Where the heavier nuclei go in HeH₄⁵⁺ as a piece of the face-centred cubic lattice

Sites 1–5 are fixed at (0,0,0), (1,0,1), (1,2,1), (2,1,1) and (3,2,1), in units of 0.9/√2. Arrangement I has He on 1; II has He on 2; III has He on 3; IV has He on 4; V has He on 5. The other sites hold protons. An electron in ℝ³ has H = −½Δ − Σ Zᵢ/rᵢ in atomic units, Zᵢ being the 5 charges and rᵢ its distances to them. How do I, II, III, IV and V rank by the ground energy E, and by E + U with the nuclear repulsion U?

Bounds are rounded outwards (lower ones down, upper ones up). Differences and the percentage come from the printed bounds.

First, each one's point group, its repulsion, and the upper bound from an atomic orbital exp(−Zᵢrᵢ) on the best site:
I (C₁): U = 5/0.9 + 2/√1.62 + 4/√2.43 + 1/1.8 + 2/√5.67 is in [11.08838, 11.08839]. Site 1 feels the potential 1/0.9 + 2/1.56 + 1/2.38 ≈ 2.81, and gives E ≤ −4.71.
II (C₁): U = 6/0.9 + 3/√1.62 + 2/√2.43 + 2/1.8 + 1/√5.67 is in [11.83776, 11.83777]. Site 2 feels the potential 2/0.9 + 1/1.27 + 1/1.8 ≈ 3.57, and gives E ≤ −5.37.
III (C₁): U = 5/0.9 + 4/√1.62 + 3/√2.43 + 1/1.8 + 1/√5.67 is in [11.59826, 11.59827]. Site 3 feels the potential 1/0.9 + 2/1.27 + 1/1.56 ≈ 3.33, and gives E ≤ −5.19.
IV (C₁): U = 7/0.9 + 2/√1.62 + 3/√2.43 + 1/1.8 + 1/√5.67 is in [12.24914, 12.24915]. Site 4 feels the potential 3/0.9 + 1/1.56 ≈ 3.97, and gives E ≤ −5.71.
V (C₁): U = 5/0.9 + 3/√1.62 + 2/√2.43 + 2/1.8 + 2/√5.67 is in [11.14661, 11.14662]. Site 5 feels the potential 1/0.9 + 1/1.27 + 1/1.8 + 1/2.38 ≈ 2.87, and gives E ≤ −4.76.

By Lieb's monotonicity theorem, E can't fall if none of the 10 distances shrinks. No matching of equal nuclei does that for any two of I, II, III, IV and V.

Write E = −k²/2. Relative to −½Δ + k²/2, each k/rᵢ has the eigenvalue 1/n on the nth shell of Sturmians (hydrogen orbitals with exponent k) about its site. Raising these to 1/(N+1) past shell N can only strengthen the attraction, and dropping them only weaken it, so finite matrices enclose E (Birman–Schwinger). The table has these enclosures, and how many of the 10 pairs they order.
N | I | II | III | IV | V | by E | by E+U | time
2 | [−5.97, −4.04] | [−6.25, −4.44] | [−6.14, −4.38] | [−6.42, −4.65] | [−6.03, −4.10] | 0 | 0 | 0.2 s
4 | [−5.32, −5.04] | [−5.77, −5.52] | [−5.68, −5.46] | [−6.00, −5.76] | [−5.40, −5.11] | 7 | 5 | 0.3 s
6 | [−5.256, −5.176] | [−5.716, −5.644] | [−5.627, −5.567] | [−5.951, −5.886] | [−5.335, −5.254] | 9 | 9 | 0.7 s
9 | [−5.237, −5.210] | [−5.700, −5.675] | [−5.613, −5.591] | [−5.936, −5.913] | [−5.316, −5.288] | 10 | 9 | 7.7 s

N = 9 leaves open I/V in E + U. The ground state is invariant under its point group, and the same shells give a floor ρ under the second invariant level. So an invariant Gaussian trial function with variance σ² has Temple's E ≥ ⟨H⟩ − σ²/(ρ − ⟨H⟩).
I: 565 functions (17 s) give E ≤ ⟨H⟩ ≤ −5.226464 and σ² ≤ 0.000189; with ρ = −4.14, E(I) ≥ −5.226464 − 0.000189/1.086464 ≥ −5.22664.
V: 565 functions (15 s) give E ≤ ⟨H⟩ ≤ −5.305283 and σ² ≤ 0.000140; with ρ = −4.06, E(V) ≥ −5.305283 − 0.000140/1.245283 ≥ −5.30540.

With the best bounds above, the differences in E are II − IV in [0.213, 0.261], III − II in [0.062, 0.109], V − III in [0.285, 0.308] and I − V in [0.07864, 0.07894]. So IV < II < III < V < I. The widest enclosure is 3.6% of the least difference between IV and I, 0.68636. The differences in E + U are I − V in [0.02040, 0.02072], III − I in [0.123, 0.146], II − III in [0.130, 0.178] and IV − II in [0.150, 0.199]. So V < I < III < II < IV. V beats I although its nuclei repel more.